Four bosons in a double well, in one dimension

Four bosons (ħ = m = 1) move in the continuum on the whole line, in the potential v(x) = −5 exp(−(x + 1.5)²/0.5625) − 5 exp(−(x − 1.5)²/0.5625). They have the Rydberg-dressed repulsion w(r) = 2/[1 + (r/2)⁶]. E is the lowest level.

Bounds, including those on v and orbital energies, are rounded outwards (lower ones down, upper ones up). Gaps come from the printed numbers.

Cutting the line at ±7 with Neumann conditions can only lower E, and v ≥ −0.001 outside. With one, two, three or four particles out there, their repulsion dropped and the rest bounded as below, the energy is at least −7.233 − 0.001 = −7.234, −6.204 − 2 × 0.001 = −6.206, −3.240 − 3 × 0.001 = −3.243 or −4 × 0.001 = −0.004. So a lower bound for |x| < 7 holds on the whole line, up to −7.234.

Inside the cuts, orbitals 1 to 4 have energies of at least −3.240, −3.215, −0.671, −0.367. Dropping w gives E ≥ −4 × 3.240 = −12.960.

A preliminary trial state gives E ≤ −8.01. Bazley's inequality w ≥ P[P(w + c)⁻¹P]⁻¹P − c holds for any projection P and shift c > 0. If P keeps the orbital products with energy under the cutoff −8.01 + 6c, all others stay at or above −8.01, and a finite matrix gives the bound. Projected singly, the pairs in the orbitals (1,1,1,1), even or odd under exchange, would trade means for harmonic means:
pair | number | ⟨w⟩ | 1/⟨1/(w + 0.2)⟩ − 0.2
(1,1) even | 6 | 1.138 | 0.444
First order is about −12.960 + 6 × 1.138 ≈ −6.132. The cutoff −6.81 keeps 64 states and gives −8.039. The best trial state's main configurations in the first eight orbitals have these uncertified weights.
orbitals | energy | in that matrix's lowest state | in the best trial state
(1,1,1,1) | −4 × 3.240 = −12.960 | 0.3614 | 0.3609
(2,2,2,2) | −4 × 3.215 = −12.860 | 0.3532 | 0.3517
(1,1,2,2) | −2 × 3.240 − 2 × 3.215 = −12.910 | 0.2383 | 0.2376
(1,1,1,3) | −3 × 3.240 − 0.671 = −10.391 | 0.0220 | 0.0228
(2,2,2,4) | −3 × 3.215 − 0.367 = −10.012 | 0.0125 | 0.0134
(1,2,2,3) | −3.240 − 2 × 3.215 − 0.671 = −10.341 | 0.0070 | 0.0073
(1,1,2,4) | −2 × 3.240 − 3.215 − 0.367 = −10.062 | 0.0044 | 0.0047
all others | – | 0.0012 | 0.0016

Rayleigh–Ritz with walls at ±7 gives upper bounds, and gaps are relative to w's effect, 4.95.
c | cutoff | Neumann states | lower | upper | gap | time
0.2 | −6.81 | 64 | −8.039 | −8.010 | 0.59% | 60 ms
0.5 | −5.01 | 155 | −8.0214 | −8.0120 | 0.19% | 90 ms
1 | −2.01 | 464 | −8.0154 | −8.0131 | 0.046% | 0.20 s
1.5 | 0.99 | 1148 | −8.01418 | −8.01341 | 0.016% | 0.76 s
So −8.01418 ≤ E ≤ −8.01341. Removing particles in turn leaves three particles in [−7.23224, −7.23176], costing 0.78117 to 0.78242, then two particles in [−6.20333, −6.20332], costing 1.02843 to 1.02892, then one particle in [−3.23958, −3.23957], costing 2.96374 to 2.96376.

Other repulsions give:
w | E
0.2/[1 + (r/2)⁶] | [−12.41208, −12.41202]
0.5/[1 + (r/2)⁶] | [−11.65654, −11.65633]
1/[1 + (r/2)⁶] | [−10.42365, −10.42313]
3/[1 + (r/2)⁶] | [−6.10, −5.66]